Twelve spin-polarized fermions on Haldane's sphere at 2l = 23 with Gaussian repulsion in the n = 2 level

N = 12 spin-polarized fermions share the 24 orbitals of one Landau level on a sphere, a finite shell with l = 23/2. That is the value 2l = (7/3) N − 5 of Jain's ν = 3/7 state. With n_m the number of pairs of angular momentum 2l − m (m odd), and Haldane's pseudopotentials V_m as coefficients,
H = 0.404 n₁ + 0.307 n₃ + 0.231 n₅ + 0.172 n₇ + 0.126 n₉ + 0.091 n₁₁ + 0.067 n₁₃ + 0.05 n₁₅ + 0.039 n₁₇ + 0.031 n₁₉ + 0.027 n₂₁ + 0.025 n₂₃.
These are the rounded values for exp(−r²/8) in the n = 2 Landau level, with r the chord in magnetic lengths ℓ and radius √(19/2). There is no neutralizing background. Bound the ground-state energy E.

Bounds are rounded outwards (lower ones down, upper ones up), and the certificate's constant down. Gaps come from the printed numbers, and the shares of the excess are rounded to sum to 100%.

The 12 numbers n_m ≥ 0 sum to 66. Spread evenly over the pair states they give 12.9422, the mean energy of all 2,704,156 states. The occupations 111000000001111111110000 of the L_z orbitals give E ≤ 12.2288. An unrestricted determinant (0.3 s) gives E ≤ 12.2057. The best vector in 61,108 occupation states (16 s) gives E ≤ 12.0690. Gaps to the best upper bound are given as shares of the 0.8732 gained below that mean.

Minimizing ⟨H⟩ over mean n_m, under conditions that every state obeys, bounds E from below. The rank-k density multipole has the square G_k = 12 + 2 Σ R_k(m) n_m ≥ 0, where the 6j symbol in R_k(m) = 24(−1)^m{23/2 23/2 23−m; 23/2 23/2 k} makes it a polynomial in x = (23 − m)(24 − m)/287.5 − 1: R₁ = x, R₂ = (1725 x² + 6 x − 575)/1144.
With G₁ alone, the minimum 10.8311 has n₇ ≈ 54.68 and n₉ = 351/31, where R₁ ≈ −0.054, −0.270 and G₁ = 0. Dually, with rounded multipliers, every V_m ≥ 0.1834 + 0.2133 R₁, and Σ R_k n_m ≥ −6, so E ≥ 66·0.1834 − 6·0.2133 ≥ 10.8246.
With G₁ and G₂ alone, the minimum 11.9991 has n₁ ≈ 11.40, n₃ = 483/43 and n₁₁ ≈ 43.37, where R₂ ≈ 0.372, −0.180, −0.190 and G₁ = G₂ = 0. Dually, again with rounded multipliers, every V_m ≥ 0.2075 + 0.2347 R₁ + 0.0485 R₂, so E ≥ 66·0.2075 − 6·0.2832 ≥ 11.9958.
With G₁, …, G₄ alone, the minimum 12.0173 has n₁ ≈ 13.23, n₅ ≈ 14.48, n₁₁ ≈ 35.93 and n₂₃ ≈ 2.37, where R₄ ≈ −0.320, 0.234, −0.210, 1.000 and G₁ = G₂ = G₄ = 0.
With G₁, …, G₅ alone, the minimum 12.0234 has n₁ ≈ 9.47, n₃ ≈ 6.37, n₅ ≈ 14.06, n₁₁ ≈ 31.30 and n₁₉ ≈ 4.82, where R₅ ≈ −0.456, 0.130, 0.325, −0.200, −0.171 and G₁ = G₂ = G₄ = G₅ = 0.
Each row gives the bound, and the multipole that its minimum violates most, both from unrounded n_m.
conditions | E ≥ | gap | worst multipole | time
G_k, k ≤ 1 | 10.8311 | 142% | G₂ = −51 | <1 ms
G_k, k ≤ 2 | 11.9991 | 8.0% | G₁₁ = −19 | <1 ms
G_k, k ≤ 3 | 11.9991 | 8.0% | G₁₁ = −19 | <1 ms
G_k, k ≤ 4 | 12.0173 | 5.9% | G₇ = −17 | 1 ms
G_k, k ≤ 5 | 12.0234 | 5.2% | G₈ = −15 | 2 ms
G_k, k ≤ 6 | 12.0234 | 5.2% | G₈ = −15 | 2 ms
G_k, k ≤ 8 | 12.0246 | 5.1% | G₁₁ = −21 | 2 ms
G_k, k ≤ 10 | 12.0246 | 5.1% | G₁₁ = −21 | 3 ms
G_k, k ≤ 12 | 12.0328 | 4.1% | G₂₀ = −3.1 | 4 ms
G_k, k ≤ 16 | 12.0328 | 4.1% | G₂₀ = −2.4 | 4 ms
G_k, k ≤ 20 | 12.0346 | 3.9% | all ≥ 0 | 6 ms
Onsager's choice, subtracting the potential's own multipole expansion, gives 12.0054 (gap 7.3%).

A rounded certificate for the full linear program subtracts
0.11687 G₁ + 0.02456 G₂ + 0.00072 G₄ + 0.00002 G₁₁ + 0.00035 G₁₄ + 0.00027 G₁₈ + 0.00102 G₁₉ + 0.00023 G₂₀
from H, leaving the constant −1.728480 and pair energies ≥ 0.208530. So E ≥ 66·0.208530 − 1.728480 ≥ 12.0345. The best trial state's excess of 0.0345 over that sits, by unrounded values, in G₂ (31%), G₄ (20%), G₁₉ (17%), n₁₇ (12%), G₁₄ (6%) and G₁₈ (5%), with the other 9% in smaller terms. The unrounded certificate, which isn't printed, proves the stronger 12.0346.

For cubic O, O†O + OO† has no three-body part, so it constrains the n_m too. Its positivity for O = a†a†a† (T1: 30 blocks up to 4×4, 70 ms) gives 12.0405 (gap 3.3%). Adding O = a†a†a (T2: 34 blocks up to 12×12, 0.1 s) gives 12.0607 (gap 0.95%). In all, 12.0607 ≤ E ≤ 12.0690, with the lower bound from the run with T2, whose own certificate isn't printed.

The mean n_m for m ≤ 19 at each optimum, and the structure factor from all the unrounded n_m (uncertified):
m | x | spread evenly | linear program | + T1, T2 | best trial
1 | 0.76 | 10.76 | 7.08 | 5.29 | 5.64
3 | 0.46 | 9.80 | 12.31 | 13.59 | 12.43
5 | 0.19 | 8.85 | 9.34 | 9.42 | 9.83
7 | −0.05 | 7.89 | 0 | 6.98 | 8.32
9 | −0.27 | 6.93 | 8.11 | 7.22 | 7.33
11 | −0.46 | 5.98 | 18.69 | 7.31 | 6.28
13 | −0.62 | 5.02 | 4.19 | 5.68 | 5.07
15 | −0.75 | 4.07 | 2.88 | 4.15 | 4.01
17 | −0.85 | 3.11 | 0 | 2.84 | 3.13
19 | −0.93 | 2.15 | 0 | 2.08 | 2.31
G_k/12 for k = 1, …, 12, linear program: 0, 0, 1.26, 0, 0.05, 2.54, 0.22, 0.06, 0.80, 1.05, 0, 0.23.
+ T1, T2: 0.00, 0.02, 0.39, 0.53, 1.01, 1.31, 0.91, 0.67, 0.55, 0.43, 0.36, 0.36.
Best trial: 0.00, 0.04, 0.30, 0.79, 0.95, 1.07, 0.90, 0.71, 0.57, 0.47, 0.43, 0.42.

Adding ⟨H⟩ ≤ 12.069 and extremizing each quantity proves that every ground state has 4.12 ≤ ⟨n₁⟩ ≤ 9.25, 5.91 ≤ ⟨n₃⟩ ≤ 16.91, 4.88 ≤ ⟨G₆⟩ ≤ 24.84 and G₁ ≤ 0.0707. As L(L + 1) = 143.75 G₁, its angular momentum is L ≤ 2, out of a possible 72.